Lehmann's bounds on three ¹A₁ levels of BeH₂⁴⁺ (equilateral triangle, R = 0.8 bohr)

Two electrons move in the continuum around fixed nuclei: Be, H(1) and H(2) form an equilateral triangle of side R, where R = 0.8. In atomic units Ĥ = h₁ + h₂ + 1/r₁₂, with h = −∇²/2 − 4/r_Be − 1/r_H(1) − 1/r_H(2). Energies omit the nuclear repulsion, 1/0.8 + 2·4/0.8 = 11.25. The point group is C2v, with Be at (0, 0, 0.23), H(1) at (0, 0.40, −0.46) and H(2) at (0, −0.40, −0.46). In the sector ¹A₁ (totally symmetric), the levels are E₀ ≤ E₁ ≤ …, with each multiplet counted once. Enclose the lowest few together.

Energy bounds are rounded outwards (lower ones and ρ down, upper ones up), and certified gaps are rounded up. Heights above E₀ and their percentages come from the printed bounds.

The states of h below −1.46 are counted by the eigenvalues above 1 of its Birman–Schwinger kernel. Expanding that in 1518 Sturmians, with a bound on the rest, shows that eigenvalue number 15 is at most 0.897, so there are only 14: 7×a₁ + 3×b₂ + 3×b₁ + a₂. Gaussian orbitals |i⟩ approximate those, and 6×a₁ + 3×b₂ + 3×b₁ + a₂ more allow for correlation. Bounds on their residuals prove h ≥ Σ eᵢ|i⟩⟨i| − 1.46(1 − P), where P projects on all 27. These are the main ones used below, with their radius about the centre of charge, their mean inverse distance from each kind of centre (which shows where they sit) and their e:

orbital | √⟨r²⟩ | ⟨1/r_Be⟩ | ⟨1/r_H(1)⟩ | e
1a₁ | 0.471 | 3.97 | 1.31 | −10.548
2a₁ | 0.924 | 1.42 | 1.63 | −4.793
3a₁ | 1.4 | 1.14 | 0.71 | −3.316
4a₁ | 2.0 | 0.69 | 0.73 | −2.094
5a₁ | 2.1 | 0.65 | 0.65 | −2.013
6a₁ | 2.0 | 0.63 | 0.61 | −1.932
7a₁ | 2.9 | 0.55 | 0.40 | −1.620

Without repulsion a configuration has its bare energy, the sum of its e. A state with an electron outside P is only known to lie above −10.548 − 1.46 = −12.008, a ceiling on every bound from these orbitals. Bazley's projection restores part of the repulsion: by Cauchy–Schwarz, 1/r₁₂ is at least the operator that is (Q r₁₂ Q)⁻¹ on a set Q of configurations and 0 elsewhere, so that replacement lowers every level.

Alone in Q, a configuration is lifted by 1/⟨r₁₂⟩, which is less than its true ⟨1/r₁₂⟩, while the others stay at their bare energies. The lowest few are:

sector | configuration | bare | ⟨r₁₂⟩ | bare + 1/⟨r₁₂⟩ | ⟨1/r₁₂⟩
¹A₁ | (1a₁)² | −10.548 − 10.548 = −21.096 | 0.5477 | −19.27 | 2.49
¹A₁ | 1a₁ 2a₁ | −10.548 − 4.793 = −15.341 | 0.9630 | −14.30 | 1.43
¹A₁ | 1a₁ 3a₁ | −10.548 − 3.316 = −13.864 | 1.301 | −13.10 | 1.08
¹A₁ | 1a₁ 4a₁ | −10.548 − 2.094 = −12.642 | 2.005 | −12.14 | 0.682
¹A₁ | 1a₁ 5a₁ | −10.548 − 2.013 = −12.561 | 1.948 | −12.05 | 0.641
¹A₁ | 1a₁ 6a₁ | −10.548 − 1.932 = −12.480 | 1.880 | −11.95 | 0.633
¹A₁ | 1a₁ 7a₁ | −10.548 − 1.620 = −12.168 | 2.691 | −11.80 | 0.527

That projection supplies a ρ ≤ Eₙ. Take the lowest n Ritz functions ψ of K correlated Gaussians, with upper bounds λ and residuals r = (Ĥ − λ)ψ. If their matrix of (Ĥ − x)(Ĥ − ρ) has k negative eigenvalues, then at least k levels lie between x and ρ, so Eₙ₋ₖ > x. That is Lehmann's bound. Even with half its kinetic energy, h is certified to stay above −19.1. So with T the electrons' kinetic energy and any s > 0, Ĥ + c ≥ (T + s)/2 for c = 38.2 + s/2. Dividing the product by Ĥ + c gives a weighted bound, in which (ρ + c)μ takes the place of ‖r‖² when x is near λ, for a certified μ ≥ 2⟨r|(T + s)⁻¹|r⟩. For comparison, "one by one" estimates the gap from applying that to single functions from the top down, each taking as its ρ the better of the result for the level above and Bazley's bound on it.

¹A₁ has 13·14/2 (a₁⊗a₁) + 6·7/2 (b₂⊗b₂) + 6·7/2 (b₁⊗b₁) + 2·3/2 (a₂⊗a₂) = 136 configurations. With Q made from the lowest orbitals:

orbitals | size of Q | E₀ ≥ | E₁ ≥ | E₂ ≥ | E₃ ≥
1 | 1 | −19.271 | −15.341 | −13.864 | −12.642
2 | 3 | −19.228 | −14.264 | −13.864 | −12.642
3 | 4 | −19.223 | −14.261 | −13.864 | −12.642
4 | 5 | −19.219 | −14.260 | −13.864 | −12.642
6 | 10 | −19.180 | −14.256 | −13.054 | −12.642
9 | 21 | −19.170 | −14.216 | −13.051 | −12.480
14 | 41 | −19.157 | −14.213 | −13.022 | −12.126
20 | 81 | −19.102 | −14.152 | −12.983 | −12.075
27 | 136 | −18.900 | −14.066 | −12.915 | −12.046

Take n = 3, ρ = −12.046, s = 10 and c = 43.2. In brackets is each Ritz value's gap to its weighted lower bound, with both rounded outwards:

K | λ₀ | λ₁ | λ₂ | seconds
12 | −18.700 (0.660) | −13.885 (4.495) | −12.792 (4.176) | 1.0
24 | −18.741 (0.173) | −13.977 (0.932) | −12.871 (1.160) | 1.9
48 | −18.756 (0.020) | −14.001 (0.123) | −12.884 (0.203) | 4.1
96 | −18.7575 (0.0023) | −14.004 (0.016) | −12.886 (0.023) | 12
192 | −18.75770 (0.00024) | −14.0050 (0.0018) | −12.8869 (0.0031) | 41
384 | −18.757720 (0.000033) | −14.00512 (0.00024) | −12.88699 (0.00041) | 170

At K = 384, the certified gaps compare with the estimates from the matrix's diagonal alone:

level | ‖r‖²/(ρ − λ) | unweighted gap | μ(ρ + c)/(ρ − λ) | weighted gap | one by one
E₀ | 1.24/6.711720 ≈ 0.18 | 0.19 | 6.86×10⁻⁶·31.154/6.711720 ≈ 3.2×10⁻⁵ | 0.000033 | 4.2×10⁻⁵
E₁ | 1.19/1.95912 ≈ 0.61 | 0.61 | 1.42×10⁻⁵·31.154/1.95912 ≈ 0.00023 | 0.00024 | 0.00039
E₂ | 1.18/0.84099 ≈ 1.4 | 1.5 | 1.08×10⁻⁵·31.154/0.84099 ≈ 0.00040 | 0.00041 | 0.00040

level | leading configurations (uncertified) | best enclosure | height above E₀
E₀ | (1a₁)² 98% | [−18.757753, −18.757720] | —
E₁ | 1a₁ 2a₁ 96% | [−14.00536, −14.00512] | [4.752360, 4.752633] (±0.0029%)
E₂ | 1a₁ 3a₁ 94% | [−12.88740, −12.88699] | [5.870320, 5.870763] (±0.0038%)